Ground-state bootstrap of a circuit of five Josephson junctions on four islands

Superconducting islands 1, 2, 3 and 4 and the ground, 0, are joined by the junctions 1–3, 1–4, 2–0, 2–4 and 4–0 (area 2). A junction of the default area, 1, has capacitance C and Josephson energy 2, in units of e²/2C. A further capacitance C joins each of 1–0, 2–0, 3–0 and 4–0. H = 4nᵀc⁻¹n + V, where c is the capacitance matrix in units of C, nⱼ = −i ∂/∂φⱼ counts Cooper pairs, with no cut-off, and
  V = −2 cos φ₂ − 4 cos φ₄ − 2 cos(φ₁ − φ₄) − 2 cos(φ₁ − φ₃) − 2 cos(φ₂ − φ₄).
Bound the ground energy E₀ on both sides.

Bounds, including derived ones, are rounded outwards (lower ones down, upper ones up). Gaps and growth factors come from the printed numbers.

Here c = [3, 0, −1, −1; 0, 3, 0, −1; −1, 0, 2, 0; −1, −1, 0, 5], so the charging energy is 1.75n₁² + 0.25n₁n₂ + 1.75n₁n₃ + 0.75n₁n₄ + 1.4375n₂² + 0.125n₂n₃ + 0.625n₂n₄ + 2.4375n₃² + 0.375n₃n₄ + 0.9375n₄². The ground state is invariant under (φ₁, φ₂, φ₃, φ₄) → (−φ₁, −φ₂, −φ₃, −φ₄). For an angle θ, write i[H, θ] = 2κm with [θ, m] = i, and V′ = i[m, V]. The stationarity of m sin tθ is the recursion 2κt⟨m cos tθ m⟩ = ⟨V′ sin tθ⟩ − ½κt³⟨cos tθ⟩. For instance, at t = 1:
  θ = φ₁ − φ₄: κ = 1.9375, m = (22n₁ − 3n₂ + 11n₃ − 9n₄)/31, V′ = (−6 sin φ₂ − 36 sin φ₄ + 62 sin(φ₁ − φ₄) + 22 sin(φ₁ − φ₃) + 12 sin(φ₂ − φ₄))/31
    ⟨m cos θ m⟩ = (992 + 576⟨cos φ₁⟩ − 961⟨cos(φ₁ − φ₄)⟩ + 192⟨cos(φ₁ − φ₂)⟩ + 352⟨cos(φ₃ − φ₄)⟩ + 96⟨cos(φ₁ + φ₂ − φ₄)⟩ − 576⟨cos(φ₁ − 2φ₄)⟩ − 96⟨cos(φ₁ − φ₂ − φ₄)⟩ − 992⟨cos(2φ₁ − 2φ₄)⟩ − 352⟨cos(2φ₁ − φ₃ − φ₄)⟩ − 192⟨cos(φ₁ + φ₂ − 2φ₄)⟩)/3844
  θ = φ₁ − φ₃: κ = 2.4375, m = (14n₁ + n₂ − 25n₃ + 3n₄)/39, V′ = (2 sin φ₂ + 12 sin φ₄ + 22 sin(φ₁ − φ₄) + 78 sin(φ₁ − φ₃) − 4 sin(φ₂ − φ₄))/39
    ⟨m cos θ m⟩ = (1248 − 1521⟨cos(φ₁ − φ₃)⟩ + 352⟨cos(φ₃ − φ₄)⟩ − 32⟨cos(φ₁ + φ₂ − φ₃)⟩ − 192⟨cos(φ₁ − φ₃ + φ₄)⟩ + 192⟨cos(φ₁ − φ₃ − φ₄)⟩ + 32⟨cos(φ₁ − φ₂ − φ₃)⟩ − 352⟨cos(2φ₁ − φ₃ − φ₄)⟩ − 1248⟨cos(2φ₁ − 2φ₃)⟩ + 64⟨cos(φ₁ + φ₂ − φ₃ − φ₄)⟩ − 64⟨cos(φ₁ − φ₂ − φ₃ + φ₄)⟩)/6084

For a real periodic F, H is the local energy ε = (H exp F)/exp F plus a positive form in the operators ∂ⱼ − ∂ⱼF. Take
  F = 0.6 cos φ₂ + 1.2 cos φ₄ + 0.4 cos(φ₁ − φ₄) + 0.5 cos(φ₁ − φ₃) + 0.5 cos(φ₂ − φ₄)
  ∂₁F = −0.4 sin(φ₁ − φ₄) − 0.5 sin(φ₁ − φ₃)
  ∂₂F = −0.6 sin φ₂ − 0.5 sin(φ₂ − φ₄)
  ∂₃F = 0.5 sin(φ₁ − φ₃)
  ∂₄F = −1.2 sin φ₄ + 0.4 sin(φ₁ − φ₄) + 0.5 sin(φ₂ − φ₄)
  ε = (−5159 − 864 cos φ₁ − 4840 cos φ₂ − 10280 cos φ₄ − 3920 cos(φ₁ − φ₄) − 2500 cos(φ₁ − φ₃) − 240 cos(φ₁ − φ₂) + 828 cos 2φ₂ + 720 cos(φ₂ + φ₄) − 4320 cos(φ₂ − φ₄) − 440 cos(φ₃ − φ₄) + 2160 cos 2φ₄ − 144 cos(φ₁ + φ₂ − φ₄) + 60 cos(φ₁ + φ₂ − φ₃) + 864 cos(φ₁ − 2φ₄) + 360 cos(φ₁ − φ₃ + φ₄) − 360 cos(φ₁ − φ₃ − φ₄) + 144 cos(φ₁ − φ₂ − φ₄) − 60 cos(φ₁ − φ₂ − φ₃) + 1080 cos(2φ₂ − φ₄) + 1200 cos(φ₂ − 2φ₄) + 496 cos(2φ₁ − 2φ₄) + 440 cos(2φ₁ − φ₃ − φ₄) + 975 cos(2φ₁ − 2φ₃) + 240 cos(φ₁ + φ₂ − 2φ₄) − 100 cos(φ₁ + φ₂ − φ₃ − φ₄) + 100 cos(φ₁ − φ₂ − φ₃ + φ₄) + 700 cos(2φ₂ − 2φ₄))/3200
A sum of squares proves ε ≥ −7.6, so E₀ ≥ −7.6.

At level L, an operator O combines products of up to L of V's exponentials, and of up to L − 1 with one nⱼ. Every state has ⟨O†O⟩ ≥ 0, and the ground state is stationary and has ⟨O†[H, O]⟩ ≥ 0 too. The least and greatest ⟨H⟩ that they allow bound E₀, by exactly checked semidefinite duals. The gap is from the lower bound to the best trial energy, relative to the zero-point energy, E₀ − min V ≈ 5.48.

L | operators | lower, from ⟨O†O⟩ alone | lower | upper | gap | seconds
1 | 15 | −7.15 | −6.98 | none | 0.084 | 0.1
2 | 99 | −6.578 | −6.533 | −4.98 | 0.0027 | 110

Trial states give E₀ ≤ −5.81 (a product state) and E₀ ≤ −6.518 (all |nⱼ| ≤ 6). With constraints left out at level 2:

restriction | lower | distance from the best trial energy grows by
no product of two exponentials | −6.603 | ×5.7
no new operator uses φ₂ | −6.538 | ×1.3
no new operator uses φ₄ | −6.544 | ×1.7

The constraints bound other means too. The last two columns are uncertified.

mean of | certified at level 2, with ⟨H⟩ ≤ the trial energy | an optimum of ⟨O†O⟩ ≥ 0 at level 1 | product state
cos(φ₁ − φ₃) | [0.544, 0.618] | 0.63 | 0.32
cos(φ₁ − φ₄) | [0.622, 0.675] | 0.68 | 0.61

With a flux phase of π on junction 2–4 instead, level 2 and a trial state put E₀ in [−4.405, −4.391], higher by at least 2.11. The harmonic approximation min V + ½Σω, with min V ≈ −12 and ω ≈ 1.88, 3.11, 3.37, 3.64, gives −6, which is provably too high.